The order of the levels of the Hellmann pseudopotential

In the continuum in three dimensions, H = −½∇² + V(r) in atomic units, with V(r) = −1/r + 0.5e^(−r)/r. A level's label starts with its number of radial nodes plus ℓ + 1. In what order do the lowest levels come, and how short a proof does each step have?

Bounds are rounded outwards (lower ones down, upper ones up), and each staircase's heights away from the curve that it bounds, sometimes with an extra margin. Gaps between levels come from the printed numbers.

At a fixed energy ε, w = √r times the radial function obeys w″ = Qw in the variable ln r, with Q = (ℓ + ½)² + 2r²(V − ε). By Sturm's theorem its zeros count the sector's levels below ε, and raising Q can only remove zeros. So a staircase above Q can prove that one level is below ε, and a staircase below Q that the next is above. The table lists consecutive levels from a validated integration, with the running number of states, not counting spin. It then gives the gap to the next level, between the middles of their intervals and relative to the lower one's binding energy, a separating ε, and the fewest steps found for the two staircases, with at most 60 each and round radii.

level | E between | states | gap | ε | steps
1s | −0.3375 and −0.3374 | 1 | 65% | −0.15 | 4 + 3
2p | −0.1184 and −0.1183 | 4 | 12% | −0.114 | 36 + 28
2s | −0.1045 and −0.1044 | 5 | 47% | −0.063 | 6 + 4
3d | −0.05534 and −0.05533 | 10 | 3.2% | – | none found
3p | −0.05356 and −0.05355 | 13 | 7.9% | – | none found
3s | −0.04935 and −0.04934 | 14 | 37% | −0.037 | 11 + 3
4f | −0.031246 and −0.031245 | 21 | 0.35% | – | none found
4d | −0.031136 and −0.031135 | 26 | 2.4% | – | none found
4p | −0.030400 and −0.030399 | 29 | – | – | –

Three of these pairs of staircases are written out below. On a step of height ±k², let a be k times its length in ln r. Then y = w′/w becomes k(y + k tanh a)/(k + y tanh a) for +k², and k(y − k tan a)/(k + y tan a) for −k². A finite first step starts w at y = k, and the last step adds a zero if it's entered with y < −k. A wall is an infinitely high step, which starts w at zero or ends the count. Each row gives the radius where a step ends, its height (proved in interval arithmetic), a, the new y and the zeros so far. The proof itself uses unrounded a and y.

For 1s < −0.15, Q = 0.25 − 2r + 0.3r² + r e^(−r), and a staircase above Q must give at least one zero:
r | height | a | y | zeros
1.35 | 0.26 | – | 0.5099 | 0
5.5 | −1.55 | 1.749 | −5.820 | 0
9.6 | 8.7 | 1.643 | 3.711 | 1
∞ | wall | – | – | 1

For 2p > −0.15, Q = 2.25 − 2r + 0.3r² + r e^(−r), and a staircase below Q must give no zeros:
r | height | a | y | zeros
1.4 | 0.383 | – | 0.6189 | 0
7.3 | −0.97 | 1.626 | −1.780 | 0
∞ | 3.641 | – | k ≈ 1.908 | 0

For 2s < −0.063, Q = 0.25 − 2r + 0.126r² + r e^(−r), and a staircase above Q must give at least two zeros:
r | height | a | y | zeros
0.7 | 0.26 | – | 0.5099 | 0
1.45 | −0.74 | 0.6265 | −0.07883 | 0
4.9 | −2.04 | 1.739 | 6.283 | 1
11 | −6.48 | 2.059 | −3.034 | 1
17.5 | 3.84 | 0.9098 | 13.94 | 2
∞ | wall | – | – | 2

For 3d > −0.063, Q = 6.25 − 2r + 0.126r² + r e^(−r), and a staircase below Q must give no zeros:
r | height | a | y | zeros
3.2 | 1.27 | – | 1.127 | 0
4.9 | −0.49 | 0.2983 | 0.6099 | 0
15 | −1.69 | 1.454 | −2.097 | 0
∞ | 4.59 | – | k ≈ 2.142 | 0

For 3s < −0.037, Q = 0.25 − 2r + 0.074r² + r e^(−r), and a staircase above Q must give at least three zeros:
r | height | a | y | zeros
0.36 | 0.3 | – | 0.5477 | 0
0.68 | −0.2 | 0.2844 | 0.3070 | 0
1 | −0.7 | 0.3227 | 0.02432 | 0
1.6 | −1.3 | 0.5359 | −0.6446 | 0
4.6 | −2.4 | 1.636 | 3.130 | 1
7 | −7.3 | 1.134 | −0.7641 | 1
20 | −10.1 | 3.336 | −1.460 | 2
23 | −6.6 | 0.3591 | −3.082 | 2
27.5 | 1.3 | 0.2037 | −6.247 | 2
38 | 31.2 | 1.806 | 16.00 | 3
∞ | wall | – | – | 3

For 4f > −0.037, Q = 12.25 − 2r + 0.074r² + r e^(−r), and a staircase below Q must give no zeros:
r | height | a | y | zeros
7.4 | 1.5 | – | 1.225 | 0
22.5 | −1.27 | 1.253 | −0.5117 | 0
∞ | 4.71 | – | k ≈ 2.170 | 0